Raising a lower bound for paired electrons, a few operators at a time: 6 electrons in 5 orbitals of ketene with its C1–C2 bond stretched to 1.80 Å

Ketene (C₂H₂O, SMILES C=C=O, with its heavy atoms numbered from the left), with its C1–C2 bond stretched from 1.29 to 1.80 Å. It lies in the yz plane. Bond lengths in Å: C2–O 1.16. We keep 6 electrons in 5 localized RHF/cc-pVDZ orbitals, and freeze the other 16. Filled in the mean field: 1 = πx(C2–O), 2 = πy(C2–O), 3 = σ(C1–C2). Empty: 4 = πy*(C2–O), 5 = πx*(C1–C2–O).

We keep only the states in which every orbital is empty or holds a pair (seniority zero), so that each orbital is a pseudospin. Let b_p remove the pair from orbital p, and n_p = b_p†b_p. Operators on different orbitals commute, b_p b_p = 0 and b_p b_p† = 1 − n_p. Then H = Σ ε_p n_p + Σ_(p<q) [V_pq n_p n_q + K_pq (b_p†b_q + b_q†b_p)], where ε is the energy of a pair, V the repulsion of two pairs and K the exchange integral. It is defined by these rounded values, in millihartree, and any others are zero.
ε1 = −5590, ε2 = −5591, ε3 = −4740, ε4 = −4644, ε5 = −4324
V12 = 2323, V13 = 1300, V14 = 1940, V15 = 1642, V23 = 1345, V24 = 1824, V25 = 1746, V34 = 1788, V35 = 1780, V45 = 1901
K12 = 28, K13 = 9, K14 = 13, K15 = 112, K23 = 13, K24 = 143, K25 = 11, K34 = 57, K35 = 47, K45 = 21

E₀ is the lowest energy of this H for 3 pairs. Leaving out states can only raise the energy, so a lower bound for this H is not one for the whole active space. ⟨H⟩ is linear in the moments, the expectation values of normal-ordered products. As H is real, we can take the state to be real, so that a product and its adjoint have the same moment. Minimizing ⟨H⟩ over all values of the moments that meet a chosen set of necessary conditions is a semidefinite program, and gives a lower bound (the moment or sum-of-squares hierarchy, or bootstrap).

The conditions that we impose are:
- Products of occupations have the moments of some probability distribution over determinants with 3 pairs. Any other moment has the box bounds ±0.5.
- The square O†O has ⟨O†O⟩ ≥ 0 for every real combination O of the operators in a chosen basis, so that their moment matrix ⟨A†B⟩ is positive semidefinite. The basis can hold products of b, b† and n on up to two orbitals. The matrix has a block for each change in the number of pairs: b (with nb), b† (with nb†), b†b (with 1, n and nn), bb and b†b†. A moment enters the program when it first appears in H or in a condition, so a larger basis can bring new unknowns. So we test a candidate on the known part of its matrix, leaving out the operators whose products with it are new moments.

This H is small enough to diagonalize, so we do that first. To make a trial state, we take the main kets of the exact lowest state, and optimize and round their amplitudes. This trial state, which we don't normalize, gives an upper bound. Its kets list the orbitals that hold a pair.
ψ = 200|1 2 3⟩ − 28|1 3 4⟩ − 19|2 3 5⟩ − 9|1 2 4⟩ − 8|1 2 5⟩ + 2|3 4 5⟩ + |1 4 5⟩ + |2 4 5⟩
Its energy is U ≈ −10987.632, and its correlation energy, counted from its first ket, is 35. The orbitals hold 1.98, 1.96, 1.99, 0.04 and 0.02 electrons, each rounded separately. By the gap we mean U minus the lower bound, and by a gain or loss a rise or fall of the lower bound. We also use E₀ to judge our progress and decide when to stop.

We start with these operators in the basis:
Block b: b1, b2, b3, b4, b5
The bound is then −11025.6.

At each step we look for single operators or small groups that would rule out the current minimizer, and shortlist them, mainly by cheap estimates that use ψ. We try each candidate by solving again, and keep the one that raises the bound most per operator. Those that we show or work through are picked afterwards: the winner, and a sample that favours large gains and violations. Choices are made before rounding, and ties or very near ties are broken arbitrarily. Gains, losses and computed bounds follow from the rounded gaps, so a very small gain or loss shows as zero. Moments, matrix entries, weights and other diagnostics are each rounded from unrounded values, so they can disagree in the last digits, or show as zero when small. Numbers are computed in floating point unless they are called proved. Proved bounds are rounded outwards, and the windows between them come from the printed numbers, as do percentages. By the minimizer we mean the optimal moments, taken near their analytic centre if they aren't unique.

The dual solution is a certificate: it writes ⟨H⟩ as the bound plus nonnegative terms, such as weighted squares. A term's slack is its value in ψ, so the slacks add up to the gap and show where the bound, or ψ, falls short. In a tight certificate, an operator's square can therefore have a large weight only if the operator nearly annihilates ψ. A certificate's split into squares isn't unique, so squares that we quote in different places can come from different splits.

Step 1. The gap is 38.0. We try 23 candidates, and show 11.
Terms with most slack, taking at most one from each block: 45(0.5 + ⟨b1†b2⟩) has 22; the square of b5 + 0.89 b4 + 0.34 b2 + 0.33 b1 + … with weight 62 has 9.
(a) The minimizer has ⟨b2†b3⟩ = −0.5 (0.01 in ψ; coefficient 26 in ⟨H⟩, counting every term with this moment), ⟨b1†b2⟩ = −0.5 (0.00 in ψ; coefficient 56 in ⟨H⟩), ⟨b1†b3⟩ = −0.49 (0.00 in ψ; coefficient 18 in ⟨H⟩), ⟨n1⟩ = 0.99, ⟨n2⟩ = 1 and ⟨n3⟩ = 0.99. For O = b1† + b2† + b3†,
⟨O†O⟩ = [1 − ⟨n1⟩] + [1 − ⟨n2⟩] + [1 − ⟨n3⟩] + 2⟨b1†b2⟩ + 2⟨b1†b3⟩ + 2⟨b2†b3⟩ = 0.01 + 0.00 + 0.01 − 1.00 − 0.98 − 1.00 = −2.96, against 0.05 in ψ.
Adding b1†, b2† and b3† would constrain ⟨b1†b2⟩ and ⟨b2†b3⟩, whose box-bound terms have slack 22.3 + 1.3 = 23.6. They gain 31.4.
(b) The minimizer has ⟨n1n3⟩ = 0.99. For O = b1 − 0.9 n3b1 + 0.4 b3,
⟨O†O⟩ = ⟨n1⟩ + 0.81⟨n1n3⟩ + 0.16⟨n3⟩ − 1.8⟨n1n3⟩ + 0.8⟨b1†b3⟩ = 0.99 + 0.80 + 0.16 − 1.78 − 0.39 = −0.22, against 0.18 in ψ.
Adding n3b1 would bring in the new moments ⟨n3b1†b2⟩, ⟨n3b1†b4⟩ and ⟨n3b1†b5⟩. It gains 2.5.
Gains from other candidates: the constant, b1†b2 and n2 → 24.8; n1b2 → 18.4; n1b3 → 2.5; n2b1 → 19.5; n2b3 → 3.8; n3b2 → 3.3; b1† and b2† → 24.8; b1† and n1b2† → 24.8; n1b2† and n2b1† → 24.8.
We keep n2b1. To see why n2b1 and b1 go together, note that n2b1|1 2 3⟩ = b1|1 2 3⟩. So this ket of ψ is annihilated by n2b1 − b1. Its square averages to 0.019 in ψ, against 1.0 for n2b1 alone. The new certificate has n2b1 in the square of b1 − 0.99 n2b1 + 0.15 b2 + …, with weight 170.

In tables, O combines the new operators, and perhaps some already in the basis, so that its square has a negative average at the minimizer.

Step 2. The gap is 18.48. We try 23 candidates, and show 10.
The off-diagonal moments that lower the minimizer's energy most, relative to ψ, are ⟨b2†b3⟩ = −0.5 (0.01 in ψ; coefficient 26 in ⟨H⟩), ⟨b1†b3⟩ = −0.44 (0.00 in ψ; coefficient 18 in ⟨H⟩), ⟨b1†b2⟩ = −0.14 (0.00 in ψ; coefficient 56 in ⟨H⟩) and ⟨b1†b5⟩ = −0.103 (−0.094 in ψ; coefficient 224 in ⟨H⟩).
The minimizer has ⟨b2†b3⟩ = −0.5 (0.01 in ψ; coefficient 26 in ⟨H⟩), ⟨n2b1†b3⟩ = −0.5 (0.00 in ψ; coefficient 0 in ⟨H⟩), ⟨n2⟩ = 0.98, ⟨n3⟩ = 0.99, ⟨n1n2⟩ = 0.98 and ⟨b1†b2⟩ = −0.14. For O = b3† + 0.8 b2† + 0.8 n2b1†,
⟨O†O⟩ = [1 − ⟨n3⟩] + 0.64[1 − ⟨n2⟩] + 0.64[⟨n2⟩ − ⟨n1n2⟩] + 1.6⟨b2†b3⟩ + 1.6⟨n2b1†b3⟩ + 1.28⟨b1†b2⟩ = 0.01 + 0.01 + 0.00 − 0.80 − 0.80 − 0.18 = −1.76, against 0.04 in ψ.
Adding b2†, b3† and n2b1† gains 11.26.
Other candidates:
add | O | ⟨O†O⟩ | in ψ | gain
1, b1†b2, b3†b2 | b3†b2 + 0.9 b1†b2 + 0.4 | −1.2 | 0.18 | 6.37
b1†b2, b3†b2 | b1†b2 + b3†b2 | −1.0 | 0.02 | 2.32
n1b2 | b2 + 0.9 b1 − 0.9 n1b2 − 0.9 n2b1 | −0.22 | 0.034 | 5.24
n2b5 | n2b5 + 0.1 n2b1 | −0.010 | 0.0016 | 1.27
n3b2 | b2 − 0.9 n3b2 + 0.5 b3 | −0.24 | 0.27 | 2.89
b1†, b2†, n2b3† | n2b3† + 0.8 b1† + 0.8 b2† | −1.8 | 0.04 | 11.28
b2†, n2b1†, n2b3† | n2b3† + 0.8 b2† + 0.8 n2b1† | −1.8 | 0.04 | 11.28
b3†, n3b2† | b3† + n3b2† | −1.0 | 0.03 | 2.87
n2b3†, n3b2† | n2b3† + n3b2† | −1.0 | 0.03 | 2.96
We keep n1b2. Note that n1b2|1 2 3⟩ = b2|1 2 3⟩. So this ket of ψ is annihilated by n1b2 − b2. Its square averages to 0.009 in ψ, against 1.0 for n1b2 alone. The new certificate has n1b2 in the square of b1 − n2b1 + 0.66 b2 − 0.66 n1b2, with weight 38.

Step 3. The gap is 13.24. We try 24 candidates, and show 10.
Terms with most slack: 7.7(0.5 + ⟨b2†b3⟩) has 3.9; 5.5(0.5 + ⟨b1†b3⟩) has 2.8.
Off the diagonal, the energy is lowered most by ⟨b2†b3⟩ = −0.5 (0.01 in ψ; coefficient 26 in ⟨H⟩), ⟨b1†b3⟩ = −0.5 (0.00 in ψ; coefficient 18 in ⟨H⟩) and ⟨b1†b2⟩ = −0.008 (0.000 in ψ; coefficient 56 in ⟨H⟩).
The minimizer has ⟨b2†b3⟩ = −0.5 (0.01 in ψ; coefficient 26 in ⟨H⟩), ⟨b1†b3⟩ = −0.5 (0.00 in ψ; coefficient 18 in ⟨H⟩), ⟨n1⟩ = 0.99, ⟨n2⟩ = 0.99, ⟨n3⟩ = 0.99 and ⟨b1†b2⟩ = −0.01. For O = b3† + 0.7 b1† + 0.7 b2†,
⟨O†O⟩ = [1 − ⟨n3⟩] + 0.49[1 − ⟨n1⟩] + 0.49[1 − ⟨n2⟩] + 1.4⟨b1†b3⟩ + 1.4⟨b2†b3⟩ + 0.98⟨b1†b2⟩ = 0.01 + 0.00 + 0.00 − 0.70 − 0.70 − 0.01 = −1.40, against 0.03 in ψ.
Adding b1†, b2† and b3† would constrain ⟨b2†b3⟩ and ⟨b1†b3⟩, whose box-bound terms have slack 3.9 + 2.8 = 6.7. They gain 6.61.
Other candidates:
add | O | ⟨O†O⟩ | in ψ | gain
b1†b2, b3†b2 | b1†b2 + b3†b2 | −1.0 | 0.02 | 2.55
n1b3 | b3 − 0.9 n1b3 + 0.5 n2b1 | −0.24 | 0.27 | 2.41
n2b3 | b3 − 0.9 n2b3 + 0.5 n1b2 | −0.24 | 0.28 | 3.63
n3b2 | b2 − 0.9 n3b2 + 0.5 b3 | −0.24 | 0.27 | 3.41
b1†, b3† | b1† + b3† | −1.0 | 0.02 | 2.67
b2†, n2b3† | b2† + n2b3† | −1.0 | 0.03 | 3.84
b3†, n3b2† | b3† + n3b2† | −1.0 | 0.03 | 3.87
n1b3†, n3b1† | n1b3† + n3b1† | −1.0 | 0.02 | 2.73
n2b3†, n3b2† | n2b3† + n3b2† | −1.0 | 0.03 | 3.88
We keep n2b3. Note that n2b3|1 2 3⟩ = b3|1 2 3⟩. So this ket of ψ is annihilated by n2b3 − b3. Its square averages to 0.019 in ψ, against 1.0 for n2b3 alone. The new certificate has n2b3 in the square of b3 − n2b3 + 0.07 b2 + 0.05 b1 + …, with weight 59.

Step 4. The gap is 9.61. We try 24 candidates, and show 11.
Off the diagonal, the energy is lowered most by ⟨b1†b3⟩ = −0.50 (0.00 in ψ; coefficient 18 in ⟨H⟩), ⟨b2†b4⟩ = −0.148 (−0.137 in ψ; coefficient 286 in ⟨H⟩) and ⟨b2†b3⟩ = −0.06 (0.01 in ψ; coefficient 26 in ⟨H⟩).
The minimizer has ⟨n1n4⟩ = 0.008 (0.021 in ψ), ⟨n1n2⟩ = 0.97 and ⟨n1b2†b4⟩ = −0.146. For O = n1b4 + 0.1 n1b2,
⟨O†O⟩ = ⟨n1n4⟩ + 0.01⟨n1n2⟩ + 0.2⟨n1b2†b4⟩ = 0.0080 + 0.0097 − 0.0292 = −0.0115, against 0.0035 in ψ.
Adding n1b4 would bring in the new moments ⟨n1b3†b4⟩, ⟨n1b4†b5⟩ and ⟨n1n2b3†b4⟩. It gains 0.48.
Other candidates:
add | O | ⟨O†O⟩ | in ψ | gain
b1†b2, b3†b2 | b1†b2 + b3†b2 | −1.0 | 0.02 | 2.66
n2, b3†b1, n1n2 | b3†b1 + 0.8 n2 − 0.5 n1n2 | −0.70 | 0.10 | 2.69
n1b3 | b3 − 0.9 n1b3 + 0.5 n2b1 | −0.24 | 0.27 | 2.10
n3b1 | n2b1 − 0.9 n3b1 + 0.5 n2b3 | −0.24 | 0.28 | 2.49
n3b2 | b2 + b3 − n2b3 − 0.9 n3b2 | −0.11 | 0.045 | 0.25
b1†, n2b3† | b1† + n2b3† | −1.0 | 0.02 | 2.66
b3†, n3b1† | b3† + n3b1† | −1.0 | 0.02 | 2.69
n2b1†, n2b3† | n2b1† + n2b3† | −1.0 | 0.02 | 2.66
n1b3†, n3b1† | n1b3† + n3b1† | −1.0 | 0.02 | 2.71
n3b1†, n2b3† | n3b1† + n2b3† | −1.0 | 0.02 | 2.70
We keep n3b1. Note that n2b1|1 2 3⟩ = n3b1|1 2 3⟩. So this ket of ψ is annihilated by n2b1 − n3b1. Its square averages to 0.022 in ψ, against 1.0 for n2b1 alone. The new certificate has n3b1 in the square of n3b1 − 0.54 n2b1 − 0.46 b1 − 0.13 n2b3 + …, with weight 53.

If a square averages to −v at the minimizer, forcing it up to zero should raise the bound by about kv²/2, where k is its stiffness. A new operator often gains more than that, since it allows other squares too. One extra solve gives the stiffness of every square: 1/k = gᵀ(∇²Φ)⁻¹g, where g is the gradient of that average with respect to the independent moments, and Φ = −μ Σ log det is the interior-point solver's barrier, summed over the blocks and scalar inequalities, at the central path's point with μ = gap/200. These estimates can be a poor guide, so we leave them out at steps where box bounds account for much of the gap, and out of a step's table, or its set of worked examples, if that has an estimate far above the gap.

Step 5. The gap is 7.12. We try 22 candidates, and show 10.
Terms with most slack: the square of b4 + 0.71 b5 + 0.41 b3 − 0.31 n2b3 + … with weight 290 has 2.1; 226⟨n2n3n5⟩ has 2.0; 239⟨n1n2n4⟩ has 0.5.
(a) The minimizer has ⟨n1b2†b3⟩ = −0.068 (0.01 in ψ; coefficient 0 in ⟨H⟩), ⟨n1⟩ = 0.98, ⟨n2⟩ = 0.99, ⟨n4⟩ = 0.03, ⟨n1n2⟩ = 0.97, ⟨n2n3⟩ = 0.98, ⟨n1b2†b4⟩ = −0.15 and ⟨n2b3†b4⟩ = −0.06. For O = n1b2† + 0.9 n2b3† + 0.2 b4†,
⟨O†O⟩ = [⟨n1⟩ − ⟨n1n2⟩] + 0.81[⟨n2⟩ − ⟨n2n3⟩] + 0.04[1 − ⟨n4⟩] + 1.8⟨n1b2†b3⟩ + 0.4⟨n1b2†b4⟩ + 0.36⟨n2b3†b4⟩ = 0.010 + 0.008 + 0.039 − 0.122 − 0.060 − 0.022 = −0.147, against 0.002 in ψ.
Adding b4†, n1b2† and n2b3† would give the enlarged matrix the lowest eigenvalue −0.078, whose eigenvector's square has stiffness 290, which suggests a gain of 0.88. They gain 1.10.
(b) The minimizer has ⟨n2n3n5⟩ = 0 (0.009 in ψ), ⟨n3b1†b5⟩ = −0.117 (−0.093 in ψ; coefficient 0 in ⟨H⟩), ⟨n3n5⟩ = 0 (0.009 in ψ), ⟨n1n5⟩ = 0.01, ⟨n2n5⟩ = 0.010 and ⟨n2b1†b5⟩ = −0.11. For O = n3n5 + 0.7 n2n5 + 0.2 b5†b1,
⟨O†O⟩ = ⟨n3n5⟩ + 0.49⟨n2n5⟩ + 0.04[⟨n1⟩ − ⟨n1n5⟩] + 1.4⟨n2n3n5⟩ + 0.4⟨n3b1†b5⟩ + 0.28⟨n2b1†b5⟩ = 0.000 + 0.005 + 0.039 + 0.000 − 0.047 − 0.031 = −0.034, against 0.0025 in ψ.
Adding b5†b1, n2n5 and n3n5 would give eigenvalue −0.023 and stiffness 11000, so we expect 2.9. They gain 2.54.
(c) The minimizer has ⟨n1n3⟩ = 0.98. For O = n3b5 + 0.1 n3b1,
⟨O†O⟩ = ⟨n3n5⟩ + 0.01⟨n1n3⟩ + 0.2⟨n3b1†b5⟩ = 0.0000 + 0.0098 − 0.0234 = −0.0136, against less than 0.0001 in ψ.
Adding n3b5 would bring in 4 new moments, and give eigenvalue −0.022 and stiffness 3000, so we expect 0.73. It gains 0.34.
Gains from other candidates: n1b3 → 0.24; n2b4 → 0.32; n2b5 → 0.21; n3b2 → 0.55; b2†, b4† and n2b3† → 1.10; n1b2†, n2b3† and n2b4† → 1.10; b1b3 and b3b5 → 0.34.
We keep b5†b1, n2n5 and n3n5. Note that n3n5|2 3 5⟩ = b5†b1|1 2 3⟩. These kets have amplitudes −19 and 200 in ψ, so they cancel in n3n5 + 0.095 b5†b1. Its square averages to 0.000028 in ψ, against 0.0088 for n3n5 alone. The new certificate has b5†b1 in the square of n3n5 + 0.92 n2n5 + 0.18 b5†b1, with weight 81.

Step 6. The gap is 4.58. We try 24 candidates, and show 10.
Slack in each block or other part of the certificate, leaving out any that rounds to zero: determinants 0.69, b†b 0.13, b 3.76.
Terms with most slack: the square of b4 + 0.48 b5 + 0.39 b3 − 0.31 n2b3 + … with weight 279 has 1.9; 199⟨n1n2n4⟩ has 0.39.
Off the diagonal, the energy is lowered most by ⟨b2†b4⟩ = −0.147 (−0.137 in ψ; coefficient 286 in ⟨H⟩), ⟨b2†b3⟩ = −0.08 (0.01 in ψ; coefficient 26 in ⟨H⟩) and ⟨b1†b2⟩ = −0.015 (0.000 in ψ; coefficient 56 in ⟨H⟩).
add | lowest eigenvector of the enlarged matrix | eigenvalue −v | eigenvector's square in ψ | k | kv²/2 | gain
1, b2†b4, b3†b2 | 0.8 b2†b4 + 0.6 b3†b2 + 0.2 | −0.022 | 0.0051 | 14000 | 3.4 | 1.53
b2†b1, b3†b1 | 0.7 b3†b1 + 0.7 b2†b1 | −0.076 | 0.017 | 290 | 0.84 | 0.46
n1b3 | 0.7 n3b1 + 0.5 n1b3 − 0.4 b1 − 0.3 n2b1 + … | −0.016 | 0.0093 | 1300 | 0.17 | 0.13
n2b5 | 0.8 n2b5 + 0.5 b5 + 0.07 n2b1 + 0.06 b1 + … | −0.0037 | 0.00045 | 50000 | 0.34 | 0.27
n3b2 | 0.6 n3b2 − 0.5 b3 + 0.5 n2b3 − 0.4 b2 + … | −0.045 | 0.012 | 760 | 0.77 | 0.60
n3b4 | 0.6 b4 − 0.5 n3b4 + 0.4 n2b3 − 0.4 b3 + … | −0.0052 | 0.0036 | 80000 | 1.1 | 0.57
b2†, b3†, b4† | 0.7 b2† + 0.7 b3† + 0.1 b4† | −0.093 | 0.0007 | 330 | 1.4 | 1.66
b2†, b4†, n2b3† | 0.7 b2† + 0.7 n2b3† + 0.1 b4† | −0.10 | 0.001 | 310 | 1.6 | 1.86
b2†, n2b3†, n2b4† | 0.7 b2† + 0.7 n2b3† + 0.1 n2b4† | −0.10 | 0.001 | 310 | 1.6 | 1.87
n2b3†, n3b2† | 0.7 n2b3† + 0.7 n3b2† | −0.077 | 0.017 | 290 | 0.86 | 0.49
We keep b2†, n2b3† and n2b4†. The new certificate has n2b4† in the square of b2† + 0.61 n2b3† + 0.17 n2b4†, with weight 73.

Step 7. The gap is 2.712. We try 32 candidates, and show 6.
Terms with most slack: the square of b5 + 0.7 b4 + 0.52 b1 − 0.3 n3b1 + … with weight 348 has 0.9; the square of n2b3† + 0.06 n2b4† + 0.04 b2† with weight 137 has 0.22.
Off the diagonal, the energy is lowered most by ⟨b3†b5⟩ = −0.058 (−0.039 in ψ; coefficient 94 in ⟨H⟩), ⟨b3†b4⟩ = −0.053 (−0.044 in ψ; coefficient 114 in ⟨H⟩) and ⟨b1†b2⟩ = −0.016 (0.000 in ψ; coefficient 56 in ⟨H⟩).
add | eigenvector | −v | in ψ | k | kv²/2 | gain
n3, n1n3 | 0.6 n3n5 − 0.5 n1n3 + 0.5 n3 + 0.4 n2n5 + … | −0.0010 | 0.00031 | 610000 | 0.31 | 0.159
n1n5 | 0.8 n3n5 − 0.5 n1n5 + 0.3 n2n5 + 0.1 b5†b1 | −0.00087 | 0.00013 | 430000 | 0.16 | 0.171
b1† | 0.6 b1† + 0.6 n2b3† + 0.5 b2† + 0.1 n2b4† | −0.020 | 0.0066 | 790 | 0.16 | 0.822
n2b1† | 0.6 n2b1† + 0.6 n2b3† + 0.5 b2† + 0.1 n2b4† | −0.020 | 0.0066 | 790 | 0.16 | 0.822
n1b3† | 0.8 n1b3† + 0.5 n2b3† − 0.4 b2† | −0.0032 | 0.0025 | 6700 | 0.034 | 0.068
n2b5† | n2b3† − 0.3 b2† + 0.05 n2b5† | −0.0027 | 0.00025 | 170000 | 0.62 | 0.404
We keep b1†. The new certificate has b1† in the square of b2† + 0.3 b1† + 0.15 n2b4† + 0.11 n2b3†, with weight 84, and its cross terms with b1† supply 51 of the coefficient 56 of ⟨b1†b2⟩ in ⟨H⟩.

Step 8. The gap is 1.890. We try 29 candidates, and show 9.
Terms with most slack: the square of b5 + 0.77 b4 + 0.26 b1 − 0.14 n3b1 + … with weight 500 has 0.61; 152⟨n1n2n5⟩ has 0.24; the square of n2b3† + 0.66 b2† + 0.21 b1† + 0.15 n2b4† with weight 65 has 0.24.
Off the diagonal, the energy is lowered most by ⟨b3†b5⟩ = −0.057 (−0.039 in ψ; coefficient 94 in ⟨H⟩), ⟨b3†b4⟩ = −0.054 (−0.044 in ψ; coefficient 114 in ⟨H⟩) and ⟨b1†b5⟩ = −0.0947 (−0.0936 in ψ; coefficient 224 in ⟨H⟩).
add | eigenvector | −v | in ψ | k | kv²/2 | gain
n3, n1n3, n1n5 | 0.7 n3n5 + 0.4 n3 − 0.4 n1n3 − 0.3 n1n5 + … | −0.0016 | 0.00008 | 250000 | 0.32 | 0.230
n5 | 0.7 n3n5 + 0.6 n2n5 − 0.4 n5 + 0.09 b5†b1 | −0.00052 | 0.00015 | 1600000 | 0.22 | 0.134
n1n5 | 0.8 n3n5 − 0.5 n1n5 + 0.3 n2n5 + 0.1 b5†b1 | −0.0010 | 0.00014 | 480000 | 0.24 | 0.184
n1b5, n3b5 | 0.8 n3b5 − 0.6 n1b5 + 0.2 b5 + 0.05 n3b1 + … | −0.00082 | 0.00035 | 950000 | 0.32 | 0.202
n2b5 | 0.8 n2b5 + 0.5 b5 + 0.07 n2b1 + 0.06 b1 + … | −0.0023 | 0.00074 | 45000 | 0.12 | 0.119
b5† | 0.8 n2b3† + 0.5 b1† − 0.2 b2† + 0.09 b5† | −0.0048 | 0.00045 | 19000 | 0.22 | 0.505
n1b2† | 0.7 n2b3† − 0.7 n1b2† − 0.08 b1† − 0.05 n2b4† + … | −0.014 | 0.0005 | 87 | 0.009 | 0.071
n1b3† | 0.8 n1b3† − 0.6 b2† + 0.2 n2b3† − 0.04 b1† | −0.015 | 0.0023 | 110 | 0.012 | 0.000
n2b5† | 0.8 n2b3† + 0.5 b1† − 0.2 b2† + 0.09 n2b5† | −0.0048 | 0.00043 | 19000 | 0.22 | 0.519
We keep n2b5†. The new certificate has n2b5† in the square of n2b3† − 0.25 b2† + 0.04 n2b5† + …, with weight 371.

Step 9. The gap is 1.371. We try 30 candidates.
Slack by part: determinants 0.20, b†b 0.16, b 0.78, b† 0.23.
Off the diagonal, the energy is lowered most by ⟨b3†b5⟩ = −0.052 (−0.039 in ψ; coefficient 94 in ⟨H⟩), ⟨b3†b4⟩ = −0.051 (−0.044 in ψ; coefficient 114 in ⟨H⟩), ⟨b2†b5⟩ = −0.021 (0.000 in ψ; coefficient 22 in ⟨H⟩) and ⟨b1†b5⟩ = −0.0956 (−0.0936 in ψ; coefficient 224 in ⟨H⟩).
As a check, we then solve for each operator not yet in block b, with these gains: n1b3 → 0.009; n1b4 → 0.000; n1b5 → 0.000; n2b4 → 0.826; n2b5 → 0.618; n3b2 → 0.003; n3b4 → 0.000; n3b5 → 0.008; n4b1 → 0.000; n4b2 → 0.002; n4b3 → 0.000; n4b5 → 0.000; n5b1 → 0.000; n5b2 → 0.004; n5b3 → 0.000; n5b4 → 0.000.
And for each not yet in block b†: b3† → 0.006; b4† → 0.000; b5† → 0.002; n1b2† → 0.094; n2b1† → 0.000; n1b3† → 0.008; n3b1† → 0.008; n1b4† → 0.002; n4b1† → 0.000; n1b5† → 0.000; n5b1† → 0.000; n3b2† → 0.005; n4b2† → 0.102; n5b2† → 0.000; n3b4† → 0.000; n4b3† → 0.000; n3b5† → 0.000; n5b3† → 0.000; n4b5† → 0.186; n5b4† → 0.266.
The best of these is also the best of our candidates. We keep n2b4. The new certificate has n2b4 in the square of n2b4 − 0.6 b4 − 0.08 b2 + 0.05 n2b3 + …, with weight 1679.

Step 10. The gap is 0.545. We try 26 candidates, and show 9.
Slack by part: determinants 0.07, b†b 0.03, b 0.43, b† 0.02.
Terms with most slack: the square of b4 − 0.99 n2b4 + 0.55 b5 + 0.14 b2 + … with weight 697 has 0.25; 644⟨n3n4n5⟩ has 0.06.
Off the diagonal, the energy is lowered most by ⟨b3†b4⟩ = −0.0471 (−0.0440 in ψ; coefficient 114 in ⟨H⟩), ⟨b1†b4⟩ = −0.011 (0.000 in ψ; coefficient 26 in ⟨H⟩) and ⟨b2†b5⟩ = −0.010 (0.000 in ψ; coefficient 22 in ⟨H⟩).
add | eigenvector | −v | in ψ | k | kv²/2 | gain
b1†b3, b5†b3 | b1†b3 + 0.09 b5†b3 | −0.00037 | 0.000010 | 650000 | 0.044 | 0.039
n1b5, n3b5 | 0.6 n3b5 − 0.6 n1b5 + 0.5 b5 + 0.1 b1 + … | −0.00030 | 0.000055 | 680000 | 0.031 | 0.039
n3b4 | 0.6 b4 − 0.6 n3b4 − 0.4 n2b4 + 0.1 b1 + … | −0.00016 | 0.00013 | 610000 | 0.008 | 0.062
b4† | 0.7 b1† + 0.5 b4† − 0.4 n2b4† + 0.2 b2† + … | −0.00034 | 0.00012 | 120000 | 0.007 | 0.004
b4†, n4b3† | 0.7 n4b3† + 0.5 b4† − 0.5 n2b4† + … | −0.0013 | 0.00002 | 170000 | 0.14 | 0.170
n1b2† | 0.7 n2b3† + 0.7 n1b2† + 0.1 n2b4† − 0.1 b2† + … | −0.0038 | 0.00009 | 46 | <0.001 | 0.040
n3b1† | 0.7 b2† + 0.6 n3b1† − 0.4 b1† − 0.2 n2b3† + … | −0.0037 | 0.00016 | 750 | 0.005 | 0.014
n3b4†, n4b3† | 0.8 n4b3† + 0.4 n3b4† − 0.4 n2b4† + … | −0.0011 | 0.00027 | 180000 | 0.11 | 0.123
b2†b3†, b2†b4† | 0.7 b2†b3† + 0.7 b2†b4† | −0.0018 | 0.00001 | 93000 | 0.15 | 0.185
We keep b2†b3† and b2†b4†. The new certificate has b2†b3† in the square of b2†b3† + 0.32 b2†b4†, with weight 303.

Step 11. The gap is 0.360. We try 32 candidates, and show 10.
Slack by part: determinants 0.059, b†b 0.019, b 0.246, b† 0.029, b†b† 0.007.
(a) The minimizer has ⟨n3b1†b2⟩ = −0.0030 (0.0000 in ψ; coefficient 0 in ⟨H⟩) and ⟨b1†b2⟩ = 0.0022 (0.0000 in ψ; coefficient 56 in ⟨H⟩). For A = b1†b3† and B = b2†b3†,
⟨A†A⟩ = 1 − ⟨n1⟩ − ⟨n3⟩ + ⟨n1n3⟩ = 0.000
⟨A†B⟩ = ⟨b1†b2⟩ − ⟨n3b1†b2⟩ = 0.0053, ⟨B†B⟩ = 1 − ⟨n2⟩ − ⟨n3⟩ + ⟨n2n3⟩ = 0.000
So O = A − B has ⟨O†O⟩ = −0.011, against 0 in ψ.
Adding b1†b3† would bring in the new moment ⟨b1†b3†b2b4⟩, and give eigenvalue −0.0051 and stiffness 530, so we expect 0.007. It gains 0.004.
(b) The minimizer has ⟨b1†b4⟩ = −0.011 (0.000 in ψ; coefficient 26 in ⟨H⟩). For A = b1†, B = b4†, C = n2b4† and D = n2b5†,
⟨A†A⟩ = 1 − ⟨n1⟩ = 0.00883
⟨A†B⟩ = ⟨b1†b4⟩ = −0.01084, ⟨B†B⟩ = 1 − ⟨n4⟩ = 0.9792
⟨A†C⟩ = ⟨n2b1†b4⟩ = −0.01013, ⟨B†C⟩ = ⟨n2⟩ − ⟨n2n4⟩ = 0.97890, ⟨C†C⟩ = ⟨n2⟩ − ⟨n2n4⟩ = 0.9789
⟨A†D⟩ = ⟨n2b1†b5⟩ = −0.0920, ⟨B†D⟩ = ⟨n2b4†b5⟩ = 0.0027, ⟨C†D⟩ = ⟨n2b4†b5⟩ = 0.0027, ⟨D†D⟩ = ⟨n2⟩ − ⟨n2n5⟩ = 0.971
So O = A + 0.63B − 0.62C + 0.1D has ⟨O†O⟩ = −0.00073, against 0.00022 in ψ.
Adding b4† would give eigenvalue −0.00044 and stiffness 100000, so we expect 0.010. It gains 0.011.
(c) The minimizer has ⟨n1b2†b3⟩ = 0.015 (0.006 in ψ; coefficient 0 in ⟨H⟩). For A = n2b3† and B = n1b2†,
⟨A†A⟩ = ⟨n2⟩ − ⟨n2n3⟩ = 0.003
⟨A†B⟩ = ⟨n1b2†b3⟩ = 0.0152, ⟨B†B⟩ = ⟨n1⟩ − ⟨n1n2⟩ = 0.019
So O = A − 0.6B has ⟨O†O⟩ = −0.0084, against 0.0031 in ψ.
Adding n1b2† would give eigenvalue −0.0085 and stiffness 32, so we expect 0.001. It gains 0.041.
Gains from other candidates: the constant and n1 → 0.038; b1†b3 and b5†b3 → 0.037; n3b2 → 0.004; b5† → 0.019; n1b3† → 0.002; b1†b2† → 0.015; b1†b2† and b1†b3† → 0.019.
We keep n1b2†.

Step 12. The gap is 0.319. We try 30 candidates, and show 10.
Off the diagonal, the energy is lowered most by ⟨b1†b4⟩ = −0.010 (0.000 in ψ; coefficient 26 in ⟨H⟩), ⟨b2†b5⟩ = −0.008 (0.000 in ψ; coefficient 22 in ⟨H⟩), ⟨b3†b5⟩ = −0.0403 (−0.0394 in ψ; coefficient 94 in ⟨H⟩) and ⟨b1†b5⟩ = −0.09379 (−0.09359 in ψ; coefficient 224 in ⟨H⟩).
add | eigenvector | −v | in ψ | k | kv²/2 | gain
1, n1 | 0.6 n3n5 − 0.5 n1 + 0.1 b5†b1 + 0.5 + … | −0.00031 | 0.000034 | 600000 | 0.029 | 0.052
b1†b3, b5†b3 | b1†b3 + 0.09 b5†b3 | −0.00035 | 0.000010 | 700000 | 0.043 | 0.053
n5 | 0.9 n3n5 + 0.4 n2n5 − 0.3 n5 + 0.09 b5†b1 | −0.000056 | 0.000067 | 8800000 | 0.014 | 0.017
n1n5 | 0.8 n3n5 − 0.4 n1n5 + 0.4 n2n5 + 0.1 b5†b1 | −0.00027 | 0.000075 | 700000 | 0.026 | 0.042
n1b5, n3b5 | 0.6 n3b5 − 0.6 n1b5 + 0.5 b5 + 0.08 b1 + … | −0.00028 | 0.000030 | 840000 | 0.033 | 0.061
n2b1†, n1b3† | 0.6 n1b3† − 0.6 n2b1† + 0.5 b1† − 0.1 n2b3† + … | −0.0011 | 0.00014 | 930 | 0.001 | 0.036
n3b1† | 0.6 n3b1† − 0.5 b2† − 0.5 n1b2† − 0.3 b1† + … | −0.0056 | 0.00082 | 420 | 0.007 | 0.021
n3b2† | 0.7 n3b2† − 0.4 b1† − 0.4 b2† + 0.3 n2b3† + … | −0.0021 | 0.00095 | 1800 | 0.004 | 0.004
n4b2† | 0.7 n4b2† + 0.5 b2† − 0.5 n1b2† + 0.1 n2b4† | −0.000070 | 0.0000050 | 25000000 | 0.061 | 0.033
b1†b3† | 0.7 b2†b3† + 0.7 b1†b3† | −0.0049 | 0.00005 | 640 | 0.008 | 0.004
We keep n1n5.

With 17 operators added, the bound is −10987.909 and the gap is 0.277. We stop here to keep the program small.

Gains from completing one block: b†b → 0.185; b → 0.182; b† → 0.185; bb → 0.000; b†b† → 0.071.
Putting every allowed operator into the basis would leave a gap of 0.092.

To see which of the first 11 choices still matter, we take each out of the final basis in turn:
operators | gain when added | loss if removed now
n2b1 | 19.5 | 0.123
n1b2 | 5.24 | 0.078
n2b3 | 3.63 | 1.231
n3b1 | 2.49 | 1.793
b5†b1, n2n5, n3n5 | 2.54 | 1.719
b2†, n2b3†, n2b4† | 1.87 | 2.487
b1† | 0.822 | 1.276
n2b5† | 0.519 | 1.276
n2b4 | 0.826 | 0.510
b2†b3†, b2†b4† | 0.185 | 0.182
n1b2† | 0.041 | 0.064

For a proof in whole numbers, we take the conditions that we chose, and leave out operators or split blocks wherever that loses little. We then search for whole numbers near their sum-of-squares certificate for 20⟨H⟩, by lattice reduction and simulated annealing. Each Gram matrix Z below is given by its lower triangle. It is positive semidefinite, since in Gaussian elimination every pivot is positive, and so Σ Z_AB ⟨A†B⟩ ≥ 0.

n3n5: 6774
n1n5: −1853 538
n2n5: 1715 −485 477
b5†b1: 801 −220 206 95
Pivots: 6774, 31, 35, 0.04

n2b4: 30128
b4: −16678 16851
b5: −33 420 12480
b1: 0 260 2240 471
b2: −1758 1717 11 23 179
b3: 780 −735 940 180 −78 115
n3b1: 0 0 −801 −198 0 −78 100
n2b3: −178 757 −431 −81 76 −76 47 85
n1b2: −521 618 112 25 59 −19 −4 28 27
n2b1: 129 −212 −270 −61 −22 −14 23 0 −9 12
Pivots: 30128, 7619, 12459, 64, 3.6, 2.8, 1.5, 0.01, 0.003, 0.005

b2†: 17917
n2b3†: 338 10561
n1b2†: −9942 19 5569
b1†: 1317 95 −780 590
n2b4†: 1143 516 −618 83 97
n2b5†: 209 431 −112 64 33 24
Pivots: 17917, 10555, 48, 440, 0.01, 0.001

b2†b3†: 3659
b2†b4†: 1875 1027
Pivots: 3659, 66

Subtract the averages of all these from 20⟨H⟩. For example, these coefficients of 20⟨H⟩ split as follows:
⟨b1†b3⟩: 360 = 360 (b)
⟨b1†b5⟩: 4480 = 4480 (b)
⟨b2†b3⟩: 520 = −156 (b) + 676 (b†)
⟨b2†b4⟩: 5720 = 3434 (b) + 2286 (b†)
⟨b3†b4⟩: 2280 = −1470 (b) + 3750 (b†b†)
⟨b3†b5⟩: 1880 = 1880 (b)
⟨b4†b5⟩: 840 = 840 (b)
The part of the remainder that has only occupations is −23193 − 97461⟨n1⟩ − 100078⟨n2⟩ − 91256⟨n3⟩ − 108704⟨n4⟩ − 98960⟨n5⟩ + 32110⟨n1n2⟩ + 26296⟨n1n3⟩ + 38800⟨n1n4⟩ + 32397⟨n1n5⟩ + 33869⟨n2n3⟩ + 38778⟨n2n4⟩ + 34467⟨n2n5⟩ + 35760⟨n3n4⟩ + 28826⟨n3n5⟩ + 38020⟨n4n5⟩ − 46⟨n1n2n3⟩ + 970⟨n1n2n5⟩ + 3706⟨n1n3n5⟩ − 3430⟨n2n3n5⟩.
Its lowest values on determinants are −219759 on n1n2n3, −219758 on n1n3n4, −219755 on n2n3n5, −219748 on n1n2n4, −219748 on n1n2n5 and −219670 on n2n4n5.
Every other moment cancels.
So E₀ ≥ −219759/20. The computed bound was −10987.909, so this shorter proof gives up 0.041.

With the trial state, we have proved −10987.950 ≤ E₀ ≤ −10987.632, a window of 0.318, or 0.91% of ψ's correlation energy. Our earlier diagonalization gave E₀ ≈ −10987.724, so the lower bound is off by 0.226 and the upper by 0.092.